A dodecomino in the magnetic field B = 1.5

· ■ ■ ■ ·
· ■ ■ ■ ■
■ ■ ■ ■ ·
■ · · · ·

These unit squares have the origin at the picture's lower left corner. Bound the lowest eigenvalue λ₁ of the continuum (−i∇ − A)², with curl A = B and hard walls.

Bounds, including that on |A|, are rounded outwards (lower ones down, upper ones up). Percentages come from the printed bounds.

The flux is 1.5×12/2π = 2.86 quanta. Take A = B(0.1x − 0.6y + 1.1, 0.4x − 0.1y − 0.6).

hull corner | A/B | squared
(4, 4) | (−0.9, 0.6) | 1.17
(1, 4) | (−1.2, −0.6) | 1.8
(0, 2) | (−0.1, −0.8) | 0.65
(0, 0) | (1.1, −0.6) | 1.57
(1, 0) | (1.2, −0.2) | 1.48
(4, 1) | (0.9, 0.9) | 1.62
(5, 2) | (0.4, 1.2) | 1.6
(5, 3) | (−0.2, 1.1) | 1.25

So |A| ≤ 1.35B, and by the triangle inequality no √λₙ moves faster than 1.35 per unit of B. If the bound so carried for level n exceeds Ritz value n − 1, Lehmann–Goerisch restores tight lower bounds below n. Each step thus spends at least one level. At B = 0, where Lehmann–Goerisch starts the chain from Liu's bound on a higher level, 2.0900 ≤ λ₁ ≤ 2.0902. Each row carries one bound to the next field, checks it against the Ritz value below it, and encloses λ₁ there.

at the old B | new B | carried bound | Ritz | λ₁
λ₁₈ ≥ 26.63 | 0.14 | (√26.63 − 0.189)² ≥ 24.71 | λ₁₇ ≤ 24.56 | 2.092 to 2.094
λ₁₇ ≥ 24.34 | 0.31 | (√24.34 − 0.2295)² ≥ 22.12 | λ₁₆ ≤ 21.92 | 2.104 to 2.105
λ₁₆ ≥ 21.80 | 0.34 | (√21.80 − 0.0405)² ≥ 21.42 | λ₁₅ ≤ 21.34 | 2.107 to 2.108
λ₁₅ ≥ 21.15 | 0.49 | (√21.15 − 0.2025)² ≥ 19.32 | λ₁₄ ≤ 19.24 | 2.126 to 2.127
λ₁₄ ≥ 19.18 | 0.51 | (√19.18 − 0.027)² ≥ 18.94 | λ₁₃ ≤ 18.84 | 2.129 to 2.130
λ₁₂ ≥ 18.67 | 0.64 | (√18.67 − 0.1755)² ≥ 17.18 | λ₁₁ ≤ 17.09 | 2.151 to 2.152
λ₁₁ ≥ 17.02 | 0.82 | (√17.02 − 0.243)² ≥ 15.07 | λ₁₀ ≤ 14.99 | 2.190 to 2.191
λ₁₀ ≥ 14.93 | 0.89 | (√14.93 − 0.0945)² ≥ 14.20 | λ₉ ≤ 14.11 | 2.208 to 2.209
λ₉ ≥ 13.98 | 1.06 | (√13.98 − 0.2295)² ≥ 12.31 | λ₈ ≤ 12.26 | 2.257 to 2.258
λ₈ ≥ 12.20 | 1.13 | (√12.20 − 0.0945)² ≥ 11.54 | λ₇ ≤ 11.46 | 2.279 to 2.280
λ₇ ≥ 11.39 | 1.19 | (√11.39 − 0.081)² ≥ 10.84 | λ₆ ≤ 10.74 | 2.299 to 2.301
λ₆ ≥ 10.63 | 1.33 | (√10.63 − 0.189)² ≥ 9.433 | λ₅ ≤ 9.203 | 2.351 to 2.352
λ₅ ≥ 9.141 | 1.5 | (√9.141 − 0.2295)² ≥ 7.805 | λ₄ ≤ 7.265 | 2.42066 to 2.42080

After 13 steps with 1716 quintic functions (3.4 s), 2.42066 ≤ λ₁ ≤ 2.42080, a width of 0.042% of the magnetic shift, which is about 2.42080 − 2.0900 = 0.3308. Also 4.249 ≤ λ₂ ≤ 4.251 and 6.663 ≤ λ₃ ≤ 6.669. The Landau bound λ₁ ≥ B reaches 62% of λ₁, and the diamagnetic bound, which is the field-free 2.0900, reaches 86%. Uncertified, the field-free state has the position covariance C ≈ [0.335, 0.009; 0.009, 0.291], so its shift B² det C/tr C ≈ 0.350 in the best linear gauge is 1.06 times the true one.